Replacing the long-range repulsion in a 12-dot piece of the triangular lattice by a short-range lower bound

The dots, with one orbital each, lie on a triangular grid:

 1   2   3   4
   5   6   7   8
             9  10  11
                  12

The 20 nearest-neighbour bonds are 1–2–3–4, 5–6–…–12, 1–5, 2–5, 2–6, 3–6, 3–7, 4–7, 4–8, 7–9, 8–10 and 10–12. The Hamiltonian is H = −t Σ hᵢⱼ + U Σ nᵢ↑nᵢ↓ + Σ Vᵢⱼnᵢnⱼ, where hᵢⱼ = Σσ (c†ᵢσ cⱼσ + h.c.) hops along a bond. Here t = 1 and U = 6, so energies are in units of t. The last sum has each pair of dots once. At r spacings apart, Vᵢⱼ is 1.6/r rounded to 0.01.

E₀ is the lowest energy of this finite extended Hubbard model with three electrons. How much of the repulsion can a short-range model keep, while staying below it as an operator?

Bounds are rounded outwards (lower ones down, upper ones up), and the uniform repulsion W is rounded down. Errors come from the printed numbers.

Up to one-body terms the repulsion is ½Σᵢⱼ Vᵢⱼnᵢnⱼ, with Vᵢᵢ = U. Some of its rows are:
dot 1: 6.00, 1.60, 0.80, 0.53, 1.60, 0.92, 0.60, 0.44, 0.46, 0.37, 0.30, 0.31
dot 2: 1.60, 6.00, 1.60, 0.80, 1.60, 1.60, 0.92, 0.60, 0.60, 0.46, 0.37, 0.37
dot 3: 0.80, 1.60, 6.00, 1.60, 0.92, 1.60, 1.60, 0.92, 0.80, 0.60, 0.46, 0.44
dot 4: 0.53, 0.80, 1.60, 6.00, 0.60, 0.92, 1.60, 1.60, 0.92, 0.80, 0.60, 0.53
dot 5: 1.60, 1.60, 0.92, 0.60, 6.00, 1.60, 0.80, 0.53, 0.60, 0.44, 0.35, 0.37
dot 6: 0.92, 1.60, 1.60, 0.92, 1.60, 6.00, 1.60, 0.80, 0.92, 0.60, 0.44, 0.46

Put xᵢ = nᵢ − ρᵢ, with ρ = (0.18, 0.32, 0.27, 0.19, 0.25, 0.28, 0.31, 0.24, 0.18, 0.34, 0.22, 0.22) rounded from the density of H's numerical ground state, so that Σxᵢ = 0; all eigenvalues below are on such neutral vectors. If V − W is positive semidefinite on them, dropping ½x·(V − W)x can only lower the energy. This is Onsager's argument, and it leaves the repulsion W and a one-body potential. The simpler model's ground state, tried in the full H, also gives an upper bound. A uniform on-site W can be as large as V's least eigenvalue, 3.776, whose charge pattern is (0.15, −0.33, 0.32, −0.12, −0.10, 0.29, −0.55, 0.36, 0.23, −0.40, 0.07, 0.08). With W = 3.77, the dropped term's mean in H's numerical ground state is spread over V's eigenvectors as follows.

eigenvalue v | ⟨x²⟩ along it | ½(v − 3.77)⟨x²⟩
3.776 | 0.2764 | 0.001
3.862 | 0.2427 | 0.011
4.015 | 0.2748 | 0.034
4.107 | 0.2245 | 0.038
4.346 | 0.2316 | 0.067
4.446 | 0.2356 | 0.080
4.586 | 0.2417 | 0.099
5.165 | 0.2029 | 0.142
5.469 | 0.1967 | 0.167
7.072 | 0.1245 | 0.206
8.952 | 0.0666 | 0.173

A small semidefinite program then chooses, for each of three ranges, a W that is positive semidefinite on neutral vectors and makes that mean nearly least, and V − W ⪰ 0 is checked exactly after rounding. The longest-ranged W is not shown. The table has each entry where some W isn't 0.

dot or pair | V | W on-site | W up to one bond
1 | 6.00 | 4.04 | 5.30
2 | 6.00 | 3.87 | 4.73
3 | 6.00 | 3.75 | 4.75
4 | 6.00 | 3.89 | 5.07
5 | 6.00 | 4.03 | 5.06
6 | 6.00 | 3.75 | 4.54
7 | 6.00 | 3.52 | 4.72
8 | 6.00 | 3.75 | 4.56
9 | 6.00 | 4.06 | 4.48
10 | 6.00 | 3.74 | 4.80
11 | 6.00 | 4.33 | 5.24
12 | 6.00 | 4.33 | 5.27
1–2 | 1.60 | 0 | 0.69
1–5 | 1.60 | 0 | 0.85
2–3 | 1.60 | 0 | 0.47
2–5 | 1.60 | 0 | 0.58
2–6 | 1.60 | 0 | 0.34
3–4 | 1.60 | 0 | 0.66
3–6 | 1.60 | 0 | 0.36
3–7 | 1.60 | 0 | 0.53
4–7 | 1.60 | 0 | 0.62
4–8 | 1.60 | 0 | 0.57
5–6 | 1.60 | 0 | 0.51
6–7 | 1.60 | 0 | 0.45
7–8 | 1.60 | 0 | 0.48
7–9 | 1.60 | 0 | 0.43
8–9 | 1.60 | 0 | 0.38
8–10 | 1.60 | 0 | 0.44
9–10 | 1.60 | 0 | 0.39
10–11 | 1.60 | 0 | 0.73
10–12 | 1.60 | 0 | 0.72
11–12 | 1.60 | 0 | 0.97

Each interacting model's energy is certified by Cholesky factorization in every spin sector, in about 0.05 s. The best determinant found gives −6.696, which is 0.254 above the last row's upper bound. Errors are measured from that bound, as shares of this correlation energy.

W | largest eigenvalue of V − W | dropped term's mean in H's state | Σ⟨nᵢ↑nᵢ↓⟩ in the simpler model | E₀ ≥ | E₀ ≤ | lower bound's error
none (Hartree) | 8.95 | 5.385 | 0.17 | −12.661 | −6.455 | 2248%
uniform on-site | 5.18 | 1.018 | 0.07 | −8.028 | −6.876 | 424%
on-site | 4.97 | 0.870 | 0.07 | −7.886 | −6.871 | 369%
up to one bond | 2.47 | 0.232 | 0.06 | −7.191 | −6.941 | 95%
up to two bonds | 0.23 | 0.067 | 0.05 | −7.018 | −6.950 | 27%
all of V | 0.00 | 0.000 | 0.05 | −6.951 | −6.950 | –

Cutting V off in the fluctuations x, while keeping the one-body potential, isn't safe. Taking U alone or U and the bonds' Vᵢⱼ as W leaves least eigenvalues of −2.22 and −2.49 in V − W, and gives energies of about −5.419 and −6.726, both above E₀.